Two spinless fermions in a lattice of three wells, in one dimension

Two spinless fermions (ħ = m = 1) move in the continuum between hard walls at x = ±6, in the potential v(x) = −0.5 cos(πx/2). They have the Rydberg-dressed repulsion w(r) = 1/[1 + r⁶]. E is the lowest level, and E′ the second level.

Bounds, including those on one-particle levels, are rounded outwards (lower ones down, upper ones up). Gaps come from the printed numbers.

The lowest one-particle levels are:
orbital | free wavenumber | energy to first order in v | certified at least
1 | (1/12)π | 0.03427 + 0 | −0.07021
2 | (1/6)π | 0.13708 + 0 | −0.00767
3 | (1/4)π | 0.30843 − 0.25000 | 0.03554
4 | (1/3)π | 0.54831 + 0 | 0.64068
Dropping w gives E ≥ −0.07021 − 0.00767 = −0.07788.

A preliminary trial state gives E ≤ −0.07. Bazley's inequality w ≥ P[P(w + c)⁻¹P]⁻¹P − c holds for any projection P and shift c > 0. If P keeps the orbital products with energy under the cutoff −0.07 + c, all others stay at or above −0.07, and a finite matrix gives the bound. For the orbitals (1,2) alone, ⟨w⟩ ≈ 0.1162 − 0.1107 ≈ 0.0055 would become 1/47.68 − 0.02 ≈ 0.0010 at c = 0.02. The cutoff −0.05 keeps one state and gives −0.077. The final trial state's main configurations in the first eight orbitals have these uncertified weights.
orbitals | energy | in that matrix's lowest state | in the final trial state
(1,2) | −0.07021 − 0.00767 = −0.07788 | 1.0000 | 0.9978
(2,3) | −0.00767 + 0.03554 = 0.02787 | left out | 0.0016
(3,4) | 0.03554 + 0.64068 = 0.67622 | left out | 0.0004
all others | – | under 0.0005 | 0.0002

Rayleigh–Ritz gives upper bounds, and gaps are relative to w's effect, 0.00446.
c | cutoff | states | lower | upper | gap | time
0.02 | −0.05 | 1 | −0.0769 | −0.0722 | 105% | 30 ms
0.5 | 0.43 | 3 | −0.0746 | −0.0725 | 47% | 30 ms
1 | 0.93 | 8 | −0.07399 | −0.07302 | 22% | 40 ms
3 | 2.93 | 28 | −0.07352 | −0.07331 | 4.7% | 40 ms
10 | 9.93 | 100 | −0.0734303 | −0.0734246 | 0.13% | 50 ms
So −0.0734303 ≤ E ≤ −0.0734246. The trial state has ⟨w⟩ ≈ 0.00358 and largest natural occupations 0.999, 0.999, under 0.001, under 0.001.

The same method encloses the other states.
state | bound without w | main orbitals and weight | lower | upper | minus E
second level | −0.03467 | (1,3), over 99% | −0.0278430 | −0.0278350 | [0.0455816, 0.0455953]
third level | 0.02787 | (2,3), over 99% | 0.0318217 | 0.0318274 | [0.1052463, 0.1052577]

Other repulsions give:
w | E | E′ − E
0.1/[1 + r⁶] | [−0.07733, −0.07732] | [0.04345, 0.04348]
0.25/[1 + r⁶] | [−0.07657, −0.07656] | [0.04383, 0.04385]
0.5/[1 + r⁶] | [−0.07541, −0.07540] | [0.04443, 0.04445]
1.5/[1 + r⁶] | [−0.07180, −0.07178] | [0.04665, 0.04668]